Eight spin-½ bosons on Haldane's sphere at 2l = 4 with Coulomb repulsion, total spin 0

N = 8 spin-½ bosons share the 5 orbitals of one Landau level on a sphere, a finite shell with l = 2. That is the value 2l = (3/4) N − 2 of the non-Abelian singlet ν = 4/3 state. With n_m the number of pairs of angular momentum 2l − m (spin triplets for even m, singlets otherwise), and Haldane's pseudopotentials V_m as coefficients,
H = 1.0828 n₀ + 0.5732 n₁ + 0.4586 n₂ + 0.4115 n₃ + 0.3928 n₄.
These are the rounded values for 1/r (in units of e²/εℓ) in the n = 0 Landau level, with r the chord in magnetic lengths ℓ and radius √2. There is no neutralizing background. Bound the lowest energy E with total spin S = 0.

Bounds are rounded outwards (lower ones down, upper ones up), and the certificate's constant down. Gaps come from the printed numbers.

The 5 numbers n_m ≥ 0 sum to 28, of which S(S + 1)/2 + 3N(N − 2)/8 = 18 are triplets. Spread evenly over the pair states they give 20.164, the mean energy of all 490 states with S = S_z = 0. The best S = 0 vector in 390 occupation states (10 ms) gives E ≤ 17.339. Gaps to the upper bound are given as shares of the 2.825 gained below that mean.

Minimizing ⟨H⟩ over mean n_m, under conditions that every state obeys, bounds E from below. The rank-k density multipole has the square G_k = 8 + 2 Σ R_k(m) n_m ≥ 0, where the 6j symbol in R_k(m) = 5(−1)^m{2 2 4−m; 2 2 k} makes it a polynomial in x = (4 − m)(5 − m)/12 − 1: R₁ = x, R₂ = (12 x² + x − 4)/7. The spin density gives G′_k = 24 + 2 (Σ_triplet − 3 Σ_singlet) R_k n_m ≥ 0.
With G₁ alone, the minimum 16.661 has n₀ = 30/7, n₁ = 10 and n₂ = 96/7, where R₁ ≈ 0.667, 0, −0.500 and G₁ = 0.
With G₁ and G₂ alone, the minimum 17.146 has n₀ = 186/35, n₁ = 10, n₂ = 72/7 and n₄ = 2.4, where R₂ ≈ 0.286, −0.571, −0.214, 1.000 and G₁ = G₂ = 0.
Each row gives the bound, and the multipole that its minimum violates most (relative to its constant term), both from unrounded n_m.
conditions | E ≥ | gap | worst multipole | time
G_k, k ≤ 1 | 16.661 | 24% | G₂ = −6.9 | <1 ms
G_k, k ≤ 2 | 17.146 | 6.8% | all ≥ 0 | <1 ms
all G_k, G′_k | 17.146 | 6.8% | all ≥ 0 | <1 ms
Onsager's choice, subtracting the potential's own multipole expansion, gives 16.879 (gap 16%).

A rounded certificate for the full linear program subtracts
0.2373 G₁ + 0.0706 G₂ + 0.0722 (triplets − 18)
from H, leaving the constant −1.16360 and pair energies ≥ 0.65385. So E ≥ 28·0.65385 − 1.16360 ≥ 17.144. The best trial state's excess of 0.195 over that sits, by unrounded values, in G₂ (88%) and n₃ (11%), with the other 1% in smaller terms. The unrounded certificate, which isn't printed, proves the stronger 17.146.

In all, 17.146 ≤ E ≤ 17.339, with the lower bound from the unrounded certificate.

The mean n_m at each optimum, and the structure factor from all the unrounded n_m (uncertified):
m | x | spread evenly | linear program | best trial
0 | 0.67 | 10.80 | 5.31 | 5.75
1 | 0 | 7.00 | 10.00 | 9.73
2 | −0.50 | 6.00 | 10.29 | 9.27
3 | −0.83 | 3.00 | 0 | 0.27
4 | −1.00 | 1.20 | 2.40 | 2.97
G_k/8 for k = 1, …, 4, linear program: 0, 0, 1.07, 2.17.
Best trial: 0.00, 0.30, 0.82, 2.20.

The same conditions, spin by spin:
S | E ≥ | E ≤
0 | 17.146 | 17.339
1 | 17.218 | 17.722
2 | 17.362 | 17.917
3 | 17.579 | 17.943
4 | 18.191 | 18.459
The ground state must have S = 0 or 1. A Zeeman term −B S_z forces S = 4 when B > 0.880, and can't when 0 ≤ B < 0.248.